Proving Temple's hypothesis for ¹A₁, ³A₁ and ³B₂ in BeHe₂⁶⁺ (isosceles triangle with apex angle 30°, R = 1 bohr)

Two electrons move in the continuum around fixed nuclei: He(1) and He(2) are each a distance R from Be, at an angle of 30°, where R = 1. In atomic units Ĥ = h₁ + h₂ + 1/r₁₂, with h = −∇²/2 − 2/r_He(1) − 4/r_Be − 2/r_He(2). Energies omit the nuclear repulsion, 4/0.5176 + 2·8/1 ≈ 23.73. The point group is C2v, with He(1) at (0, 0.26, −0.48), Be at (0, 0, 0.48) and He(2) at (0, −0.26, −0.48). In each of the sectors ¹A₁ (totally symmetric), ³A₁ and ³B₂ (transforming like y), the levels are E₀ ≤ E₁ ≤ …, with each multiplet counted once. How much repulsion must a bound on E₁ keep for Temple's inequality to bound E₀?

Bounds are rounded outwards (lower ones and ρ down, upper ones up). Gaps and widths come from the printed numbers, and the gaps are rounded up.

For a normalized ψ of K symmetrized correlated Gaussians, λ = ⟨Ĥ⟩ is an upper bound and r = (Ĥ − λ)ψ is the residual. If λ < ρ ≤ E₁, then (Ĥ − E₀)(Ĥ − ρ) ≥ 0, which gives Temple's E₀ ≥ λ − ‖r‖²/(ρ − λ). Even with half its kinetic energy, h is certified to stay above −22. So with T the electrons' kinetic energy and any s > 0, Ĥ + c ≥ (T + s)/2 for c = 44 + s/2. Dividing the product by Ĥ + c discounts the residual's short wavelengths, and gives the weighted bound E₀ ≥ λ − μ(ρ + c)/(ρ − λ) for a certified μ ≥ 2⟨r|(T + s)⁻¹|r⟩. Both norms are rounded up far enough to cover the rounding of λ.

The states of h below −1.6 are counted by the eigenvalues above 1 of its Birman–Schwinger kernel. Expanding that in 1950 Sturmians, with a bound on the rest, shows that eigenvalue number 30 is at most 0.956, so there are only 29: 12×a₁ + 7×b₂ + 7×b₁ + 3×a₂. Gaussian orbitals |i⟩ approximate those, and 3×a₁ + 2×b₂ + 2×b₁ more, marked °, allow for correlation. Bounds on their residuals prove h ≥ Σ eᵢ|i⟩⟨i| − 1.6(1 − P), where P projects on all 36. These are the main ones used below, with their radius about the centre of charge, their mean inverse distance from each kind of centre (which shows where they sit) and their e:

orbital | √⟨r²⟩ | ⟨1/r_He(1)⟩ | ⟨1/r_Be⟩ | e
1a₁ | 0.596 | 1.21 | 3.67 | −12.250
2a₁ | 0.720 | 2.31 | 1.56 | −9.233
1b₂ | 0.944 | 1.40 | 1.11 | −5.973
3a₁ | 1.4 | 0.80 | 1.07 | −4.522
4a₁ | 1.2 | 1.11 | 1.17 | −4.193
2b₂ | 1.3 | 1.01 | 1.01 | −3.881
5a₁ | 1.7 | 0.83 | 0.80 | −3.622
7a₁ | 2.7 | 0.48 | 0.56 | −2.386
4b₂ | 2.6 | 0.55 | 0.54 | −2.119
5b₂ | 2.4 | 0.53 | 0.53 | −2.076
13a₁° | 1.7 | 1.10 | 1.41 | −1.126
14a₁° | 1.5 | 1.41 | 2.66 | −0.802
8b₂° | 1.6 | 1.63 | 1.44 | −0.654
15a₁° | 1.6 | 1.24 | 2.21 | −0.379

Without repulsion a configuration has its bare energy, the sum of its e. A state with an electron outside P is only known to lie above −12.250 − 1.6 = −13.850, a ceiling on every bound from these orbitals. Bazley's projection restores part of the repulsion: by Cauchy–Schwarz, 1/r₁₂ is at least the operator that is (Q r₁₂ Q)⁻¹ on a set Q of configurations and 0 elsewhere, so that replacement lowers every level. A bound is set either by an eigenvalue of the matrix inside Q or by something left outside. Q starts from the lowest two configurations. Each later step adds the lowest one outside if that holds the bound down, and otherwise the one that gains most at that step. The first few give a certificate: with their bare energies D on a diagonal and a rounded matrix M ≥ Q r₁₂ Q, completing squares in D + M⁻¹ − x leaves as many negative ones as there are eigenvalues below x. That is done with the exact M⁻¹ and shown rounded, without terms under 0.0005, and rounding M and x can leave it a little below the table's row for the same configurations. The conclusions use each table's last row, and not these short certificates. Each table also shows how far below λ the two bounds on E₀ fall with that ρ, rounded up.

¹A₁ has 15·16/2 (a₁⊗a₁) + 9·10/2 (b₂⊗b₂) + 9·10/2 (b₁⊗b₁) + 3·4/2 (a₂⊗a₂) = 216 configurations. With K = 256 (86 s), λ = −22.4465882, ‖r‖² = 0.924, s = 10, c = 49 and μ = 4.08×10⁻⁶.

added to Q | its bare energy | ρ set by | ρ | ρ − λ | Temple gap | weighted gap
nothing |  | 1a₁ 2a₁ | −21.483 | 0.9635882 | 0.959 | 0.0001166
(1a₁)² | −12.250 − 12.250 = −24.500 | 1a₁ 2a₁ | −21.483 | 0.9635882 | 0.959 | 0.0001166
1a₁ 2a₁ | −12.250 − 9.233 = −21.483 | Q's matrix | −20.200 | 2.2465882 | 0.412 | 0.0000524
1a₁ 4a₁ | −12.250 − 4.193 = −16.443 | Q's matrix | −20.160 | 2.2865882 | 0.405 | 0.0000515
1a₁ 15a₁° | −12.250 − 0.379 = −12.629 | Q's matrix | −20.147 | 2.2995882 | 0.402 | 0.0000512
1a₁ 5a₁ | −12.250 − 3.622 = −15.872 | Q's matrix | −20.129 | 2.3175882 | 0.399 | 0.0000509
1a₁ 14a₁° | −12.250 − 0.802 = −13.052 | Q's matrix | −20.114 | 2.3325882 | 0.397 | 0.0000506
all 216 |  | Q's matrix | −19.972 | 2.4745882 | 0.374 | 0.0000479

Dropping the repulsion already gives ρ > λ. For the first three, with x = −20.164:

rows of M | rows of M⁻¹, to four decimals | diagonal of D + M⁻¹ − x
0.614  −0.171  −0.033 | 1.7357  0.3658  0.0958 | −2.6003
−0.171  0.858  −0.178 | 0.3658  1.2773  0.1873 | −0.0417
−0.033  −0.178  1.278 | 0.0958  0.1873  0.8110 | 4.5320

The quadratic form is about 4.532(v₃ + 0.021v₁ + 0.041v₂)² − 2.602(v₁ − 0.139v₂)² + 0.0008v₂². Outside Q nothing is below (2a₁)² at −18.466, so E₁ ≥ −20.164, against the table's −20.160.

³A₁ has 15·14/2 (a₁⊗a₁) + 9·8/2 (b₂⊗b₂) + 9·8/2 (b₁⊗b₁) + 3·2/2 (a₂⊗a₂) = 180 configurations. With K = 256 (82 s), λ = −20.4501780, ‖r‖² = 0.747, s = 10, c = 49 and μ = 3.65×10⁻⁶.

added to Q | its bare energy | ρ set by | ρ | ρ − λ | Temple gap | weighted gap
nothing |  | 1a₁ 3a₁ | −16.772 | 3.6781780 | 0.204 | 0.0000320
1a₁ 2a₁ | −12.250 − 9.233 = −21.483 | 1a₁ 3a₁ | −16.772 | 3.6781780 | 0.204 | 0.0000320
1a₁ 3a₁ | −12.250 − 4.522 = −16.772 | 1a₁ 4a₁ | −16.443 | 4.0071780 | 0.187 | 0.0000297
1a₁ 4a₁ | −12.250 − 4.193 = −16.443 | Q's matrix | −16.032 | 4.4181780 | 0.170 | 0.0000273
1a₁ 7a₁ | −12.250 − 2.386 = −14.636 | Q's matrix | −16.011 | 4.4391780 | 0.169 | 0.0000272
1a₁ 13a₁° | −12.250 − 1.126 = −13.376 | Q's matrix | −15.988 | 4.4621780 | 0.168 | 0.0000271
2a₁ 5a₁ | −9.233 − 3.622 = −12.855 | Q's matrix | −15.982 | 4.4681780 | 0.168 | 0.0000270
all 180 |  | Q's matrix | −15.954 | 4.4961780 | 0.167 | 0.0000269

Dropping the repulsion already gives ρ > λ. For the first three, with x = −16.033:

rows of M | rows of M⁻¹, to four decimals | diagonal of D + M⁻¹ − x
1.077  −0.077  −0.123 | 0.9425  0.0535  0.0888 | −4.5075
−0.077  1.358  −0.001 | 0.0535  0.7394  0.0056 | 0.0004
−0.123  −0.001  1.306 | 0.0888  0.0056  0.7741 | 0.3641

The quadratic form is about −4.508(v₁ − 0.012v₂ − 0.020v₃)² + 0.366(v₃ + 0.018v₂)² + 0.0009v₂². Outside Q nothing is below 1a₁ 5a₁ at −15.872, so E₁ ≥ −16.033, against the table's −16.032.

³B₂ has 15·9 (a₁⊗b₂) + 9·3 (b₁⊗a₂) = 162 configurations. With K = 256 (78 s), λ = −17.219352, ‖r‖² = 0.996, s = 10, c = 49 and μ = 2.25×10⁻⁵.

added to Q | its bare energy | ρ set by | ρ | ρ − λ | Temple gap | weighted gap
nothing |  | 1a₁ 2b₂ | −16.131 | 1.088352 | 0.916 | 0.000680
1a₁ 1b₂ | −12.250 − 5.973 = −18.223 | 1a₁ 2b₂ | −16.131 | 1.088352 | 0.916 | 0.000680
1a₁ 2b₂ | −12.250 − 3.881 = −16.131 | Q's matrix | −15.354 | 1.865352 | 0.534 | 0.000406
1a₁ 5b₂ | −12.250 − 2.076 = −14.326 | Q's matrix | −15.341 | 1.878352 | 0.531 | 0.000404
1a₁ 8b₂° | −12.250 − 0.654 = −12.904 | Q's matrix | −15.327 | 1.892352 | 0.527 | 0.000401
1a₁ 4b₂ | −12.250 − 2.119 = −14.369 | Q's matrix | −15.311 | 1.908352 | 0.522 | 0.000398
3a₁ 2b₂ | −4.522 − 3.881 = −8.403 | Q's matrix | −15.308 | 1.911352 | 0.522 | 0.000397
all 162 |  | Q's matrix | −15.290 | 1.929352 | 0.517 | 0.000394

Dropping the repulsion already gives ρ > λ. For the first three, with x = −15.342:

rows of M | rows of M⁻¹, to four decimals | diagonal of D + M⁻¹ − x
1.122  −0.100  0.009 | 0.8975  0.0700  0.0043 | −1.9835
−0.100  1.299  −0.263 | 0.0700  0.7928  0.0869 | 0.0038
0.009  −0.263  2.391 | 0.0043  0.0869  0.4278 | 1.4438

The quadratic form is about −1.984(v₁ − 0.035v₂ − 0.002v₃)² + 1.444(v₃ + 0.060v₂)² + 0.0010v₂². Outside Q nothing is below 2a₁ 1b₂ at −15.206, so E₁ ≥ −15.342, against the table's −15.341.

Below, E₀ is enclosed by λ and the smallest gap. Separate Ritz calculations bound E₁ from above. The width of E₀'s enclosure is given relative to the ionization energy (the ion's ground energy, from a separate trial function, less this level's upper bound: −12.248 + 22.446 = 10.198 for ¹A₁, −12.248 + 20.450 = 8.202 for ³A₁, −12.248 + 17.219 = 4.971 for ³B₂).

sector | leading configurations of E₀ → E₁ (uncertified) | E₀ | width | E₁ | E₁ − E₀
¹A₁ | (1a₁)² (95%) → 1a₁ 2a₁ (94%) | [−22.4466361, −22.4465882] | 0.00047% | [−19.972, −19.818] | [2.474, 2.629]
³A₁ | 1a₁ 2a₁ (over 99%) → 1a₁ 3a₁ (96%) | [−20.4502049, −20.4501780] | 0.00033% | [−15.954, −15.935] | [4.496, 4.516]
³B₂ | 1a₁ 1b₂ (99%) → 1a₁ 2b₂ (97%) | [−17.219746, −17.219352] | 0.0079% | [−15.29, −15.243] | [1.929, 1.977]

The second Ritz value of ψ's Gaussians, −15.911 in ³A₁ and −15.231 in ³B₂, is above E₁ and would be a false ρ. The lowest triplet is ³A₁, as the same methods give ³B₂ ≥ −17.219746, ³B₁ ≥ −16.780 and ³A₂ ≥ −14.753.